Band bottom of a body-centred tetragonal array of quantum dots with space group I4/mmm

A particle in the infinite continuum has H = −∇²/(4π²) + V. The cell is spanned by perpendicular vectors of lengths 1, 1 and 1.5, with the extra translation (1/2, 1/2, 1/2). With centres in fractional coordinates, V = −0.2 in a ball of radius 0.31 centred at (0, 0, 0); and V = 0 elsewhere. Bound its least energy E₀.

Bounds are rounded outwards (lower ones down, upper ones up), and each term in a sum's upper bound is rounded up. Percentage widths come from the printed numbers.

The balls fill f = 2×(4π/3)×0.31³/1.5 ≈ 0.166384 of the cell. So ⟨V⟩ ≈ −0.033277, its variance is σ² ≈ 0.005548, and −0.2 ≤ E₀ ≤ −0.03327. Wave vectors are listed in the reciprocal basis, so exp(2πi G·r) is periodic for integers G = (h, j, l) with h + j + l even, and |G|² = h² + j² + (4/9)l². The ground state is periodic, and every wave but the constant has kinetic energy t = |G|² ≥ 13/9. Temple's bound is ⟨V⟩ − σ²/(13/9 − 0.2 − ⟨V⟩) ≥ −0.03762. Capping all those t at 13/9 lowers H to 13/9 + V minus 13/9 times the projector on the constant. So E is a lower bound if 13/9 + V − E is positive, with harmonic mean at least 13/9. At E = −0.0375 that mean is 1/(0.166384/(13/9 − 0.1625) + 0.833616/(13/9 + 0.0375)) ≈ 1.444449.

The Fourier coefficients are V(G) = V f F S, where F = 3(sin x − x cos x)/x³ at x = 2π|G| × radius, and S is the mean of exp(−2πi G·r) over the centres. Let w sum |V(G)|² over a set of equivalent G, so that by Parseval the w total σ². Off the constant, H ≥ t − 0.2, so by the Schur complement any E below 56/45 with Σ w/(t − 0.2 − E) ≤ ⟨V⟩ − E is a lower bound. Try E = −0.03636, with F and w calculated from unrounded values:

G | count | t | x | F | S | w | w/(t − 0.16364) ≤
(1, 0, 1) | 8 | 13/9 | 2.34 | 0.549 | 1 | 0.002670 | 0.002085
(0, 0, 2) | 2 | 16/9 | 2.60 | 0.469 | 1 | 0.0004875 | 0.000303
(1, 1, 0) | 4 | 2 | 2.75 | 0.420 | 1 | 0.0007825 | 0.000427
(1, 1, 2) | 8 | 34/9 | 3.79 | 0.134 | 1 | 0.0001594 | 0.000045
(2, 0, 0) | 4 | 4 | 3.90 | 0.109 | 1 | 5.30×10⁻⁵ | 0.000014
(1, 0, 3) | 8 | 5 | 4.36 | 0.021 | 1 | 4.00×10⁻⁶ | 0.000001
(2, 1, 1) | 16 | 49/9 | 4.54 | −0.007 | 1 | 9.41×10⁻⁷ | 0.000001
(2, 0, 2) | 8 | 52/9 | 4.68 | −0.025 | 1 | 5.56×10⁻⁶ | 0.000001

The remaining 0.001385, or 25% of σ², has t ≥ 64/9 and adds at most 0.000200. The total, 0.003077, is under ⟨V⟩ − E ≥ 0.003083, so E₀ ≥ −0.03636, which beats −0.0375.

In real space, cut out a ball of radius 0.5 around each dot, with a free (Neumann) wall, which can only lower the energy. These don't overlap, and H ≥ 0 between them. At E = −0.05055 the radial solution sin(qr)/r has q ≈ 2.429, no node, and u′/u ≈ −0.6340 at r = 0.31. The outer solution, with decay rate 1.4127 and no slope at the wall, has the lower value −0.6344 there. Joined, they make a positive u with Hu ≥ Eu, so E₀ ≥ −0.05055, which is no better than −0.03636.

Now keep all waves below t = Λ, and write [g] for a function's matrix in them. Schur's bound subtracts ([V²] − [V]²)/(Λ − 0.2 − E) from [V]. Capping the kinetic energy at Λ replaces [V] by [1/(Λ + V − E)]⁻¹ − Λ + E, since a positive g is at least [1/g]⁻¹. Either way, E is a lower bound if t plus that matrix has no eigenvalue below E.

waves | Λ | Ritz (upper) | Schur | capped | width/(⟨V⟩ − E₀) | time
1 | 13/9 | −0.0332 | −0.0377 | −0.0375 | 152% | 3 ms
15 | 34/9 | −0.03595 | −0.03646 | −0.03644 | 17% | 4 ms
59 | 64/9 | −0.03603 | −0.03625 | −0.03625 | 7.8% | 8 ms
153 | 121/9 | −0.036093 | −0.036161 | −0.036161 | 2.4% | 27 ms
379 | 229/9 | −0.036103 | −0.036132 | −0.036132 | 1.0% | 0.2 s
975 | 421/9 | −0.036109 | −0.036121 | −0.036121 | 0.42% | 2.4 s

So −0.036121 ≤ E₀ ≤ −0.036109. The table's percentages take ⟨V⟩ − E₀ as 0.002832. From 153 waves on, the width falls about as Λ^−1.4. The Ritz state has kinetic energy 0.0030, and 20% of its weight in the balls, which fill 17%.

Second-order perturbation theory has Σw/t ≈ 0.001848 + 0.000274 + 0.000391 + 0.000042 + 0.000013 + 0.000001 + 2×10⁻⁷ + 0.000001, plus at most 0.000195. Its energy, in [−0.03605, −0.03584], is provably too high.

At other strengths:

V scaled by | ⟨V⟩ | capped, one wave | E₀ from 379 waves
−1 | 0.03328 | 0.02976 | [0.030787, 0.030811]
0.25 | −0.00832 | −0.00857 | [−0.008489, −0.008486]
1 | −0.03328 | −0.03750 | [−0.036132, −0.036103]
4 | −0.13311 | −0.22193 | [−0.18939, −0.18882]